Weighted clusters for the mixed-spin (1/2, 1) Heisenberg model on a bond-depleted checkerboard lattice, J = (1, 1, 1, 1)

Spins 1/2 (A and B sites) and 1 (C sites) sit on an infinite checkerboard lattice with 1/3 of its bonds removed. Its 2D cell has four sites (A, B, C1, C2), and B(0,−1) is B shifted by (0,−1) cells. Each cell's eight bonds form four symmetry classes:
class 1, J₁ = 1: A–C1, A–C2 (making three-site paths)
class 2, J₂ = 1: A–B, A–B(0,−1) (making chains)
class 3, J₃ = 1: A–C1(−1,0), A–C2(1,0) (making three-site paths)
class 4, J₄ = 1: B–C1, B–C2(0,1) (making three-site paths)
H = Σ J Sᵢ·Sⱼ counts each bond once, with ħ = 1. Bound the ground-state energy per site, e.

Bounds are rounded outwards (lower ones down, upper ones up). Gaps and percentages come from the printed numbers.

Let c₁, c₂, c₃, c₄ be the means of ⟨S·S⟩ over each class. Then e = 0.5 c₁ + 0.5 c₂ + 0.5 c₃ + 0.5 c₄. Adding angular momenta shows 2c₁ + 2c₃ ≥ −5/2 on a four-arm star (A, C1, C2, C1(−1,0), C2(1,0)) and 2c₂ + 2c₄ ≥ −2 on a four-arm star (B, A, A(0,1), C1, C2(0,1)). Multiplying by 0.25 and 0.25 and summing gives e ≥ −1.1250.

Any state bounds e from above. These repeat a unit along the given cell vectors, perhaps with commuting or disjoint gates on top, so that interval arithmetic can evaluate them on the infinite lattice.
optimized unit | repeated by | e ≤
four unentangled spins | (1,0) (0,1) | −0.625 + 10⁻⁶
four spins with 8 commuting gates exp(−iθSᶻSᶻ), one a bond, in local axes | (1,0) (0,1) | −0.8361
two 12-site clusters | (3,0) (1,−2) | −0.8212
one 12-site cluster joined by one 4-site and two 3-site gates | (2,1) (1,−1) | −0.8585

For Anderson's cluster bound, spread one cell's total couplings, 2 for c₁, 2 for c₂, 2 for c₃ and 2 for c₄, over the matching terms in a cluster, to make an operator W. Averaged over its symmetry copies, ⟨W⟩ = 4e in the ground state, so e ≥ λ/4 for its lowest eigenvalue λ. The weights can be tuned, and other terms added with weights that cancel over equivalent places, since neither changes that average. These are six of 48 clusters tried with tuned weights, each the best trade-off of bound and simplicity in its size range, except V, picked as a weaker contrast:
I, C1 with its three neighbours and one further site: C1, A, B, A(1,0), C1(−1,0)
II, C1 with its three neighbours and two further sites: C1, A, B, A(1,0), C2(1,0), C1(−1,0)
III, a triangle with five of its seven neighbours: A, B, C1, A(1,0), C2(1,0), C2(0,1), A(0,1), C1(−1,0)
IV, a triangle with its seven neighbours: A, B, C1, A(1,0), C2(1,0), C2, B(0,−1), C2(0,1), A(0,1), C1(−1,0)
V, B with its four neighbours and six further sites: B, C1, C2(0,1), A, A(0,1), A(1,0), A(−1,1), C2(1,0), C1(−1,1), B(0,1), B(0,−1)
VI, a square with its eight neighbours: A, C1, A(1,0), C2(1,0), B, B(1,−1), B(1,0), B(0,−1), C2, C1(1,0), C1(−1,0), C2(2,0)

The table has certified lower bounds on e, with the number of free weights in brackets. The gap is from a row's best bound to the best trial state's energy, relative to that energy's magnitude, 0.8585.
cluster | sites | bonds by class | equal weights | tuned weights | added pair terms | added four-site terms | gap | seconds
I | 5 | 1+1+2+1 | −1.1001 | −1.1001 (1) | none free | none free | 28% | <0.1
II | 6 | 2+1+3+1 | −1.0903 | −1.0385 (3) | none free | none free | 21% | <0.1
III | 8 | 3+2+3+2 | −1.0051 | −0.9493 (6) | −0.9493 (7) | −0.9492 (13) | 11% | 0.2
IV | 10 | 4+3+3+3 | −1.0116 | −0.9046 (9) | −0.9037 (17) | not run | 5.3% | 3
V | 11 | 4+4+4+2 | −1.1129 | −1.0076 (3) | none free | none free | 17% | 2
VI | 12 | 4+4+4+4 | −0.9726 | −0.9658 (4) | −0.9550 (11) | not run | 11% | 15
On IV, tuned weights close 70% of the gap from −1.0116 and added pair terms 0.59%. The 10 sites of IV beat the 11 of V by 0.1039.

Number the sites of IV from 1 to 10. Each row's terms share its weight evenly.
for | terms | equal weight | mean in a ground state of that W | tuned weight
c₁ | 1–3 | 0.5 | −0.453 | 1.033
c₁ | 1–6 | 0.5 | −0.345 | 0.875
c₁ | 4–5 | 0.5 | −0.663 | −0.012
c₁ | 8–9 | 0.5 | −1.000 | 0.104
c₂ | 1–2 | 2/3 | 0.077 | 1.069
c₂ | 1–7 | 2/3 | 0.066 | 0.601
c₂ | 2–9 | 2/3 | 0.180 | 0.33
c₃ | 1–5 | 2/3 | −0.685 | 0.96
c₃ | 1–10 | 2/3 | −0.702 | 0.96
c₃ | 3–4 | 2/3 | −0.785 | 0.08
c₄ | 2–3 | 2/3 | −0.656 | 1.024
c₄ | 2–8 | 2/3 | −0.720 | 0.77
c₄ | 6–7 | 2/3 | −0.997 | 0.206
Equal weights let c₁ be −1.000 on 8–9 but −0.345 on the equivalent 1–6. Tuning gives these two terms the weights 0.10 and 0.88, and both means become −0.530 in a mixture of the tuned W's lowest states. For total Sᶻ = 3/2, 5/2, 7/2, 9/2, 11/2, W's lowest levels are −3.6185, −3.6185, −3.6185, −3.6180, −3.5481, and no other sector goes below the least of them. With these rounded weights, interval Cholesky factorization proves W ≥ −3.6185, so e ≥ −0.9047. The table's −0.9046 comes from a separate certificate, with the weights tuned to seven decimals.

The best lower bound is the table's entry for IV with added pair terms, whose certificate isn't printed. So −0.9037 ≤ e ≤ −0.8585, which is 0.2335 to 0.2787 below the unentangled state's −0.625. Diagonalizing 12 sites with periods (2,1) (1,−1) gives an uncertified −0.8679.
uncertified mean | optimum of cluster IV | best trial state | difference × coefficient in e
c₁ | −0.5350 | −0.5663 | −0.0157
c₂ | 0.1136 | 0.1527 | 0.0196
c₃ | −0.6502 | −0.5721 | 0.0391
c₄ | −0.7357 | −0.7315 | 0.0021
The last column adds up to 0.0451, which differs from cluster IV's gap of 0.0452 owing to rounding.

Retuning cluster IV, without added terms, at other values of J₂ gives these bounds, beside its uncertified means:
J₂ | e ≥ | c₁ | c₂ | c₃ | c₄
0.25 | −0.9598 | −0.59 | 0.18 | −0.63 | −0.74
0.5 | −0.9388 | −0.57 | 0.16 | −0.64 | −0.74
0.75 | −0.9202 | −0.55 | 0.14 | −0.65 | −0.74
1.25 | −0.8929 | −0.50 | 0.07 | −0.66 | −0.72
1.5 | −0.8863 | −0.45 | 0.03 | −0.67 | −0.70
2 | −0.8966 | −0.32 | −0.11 | −0.66 | −0.59
Used as a trial state at another J₂, the original ground state has energy e + (0.5 c₂)(J₂ − 1), which can't be below that row's bound. Since e ≤ −0.8585, J₂ = 2 gives c₂ ≥ (−0.8966 + 0.8585)/0.5 ≥ −0.077.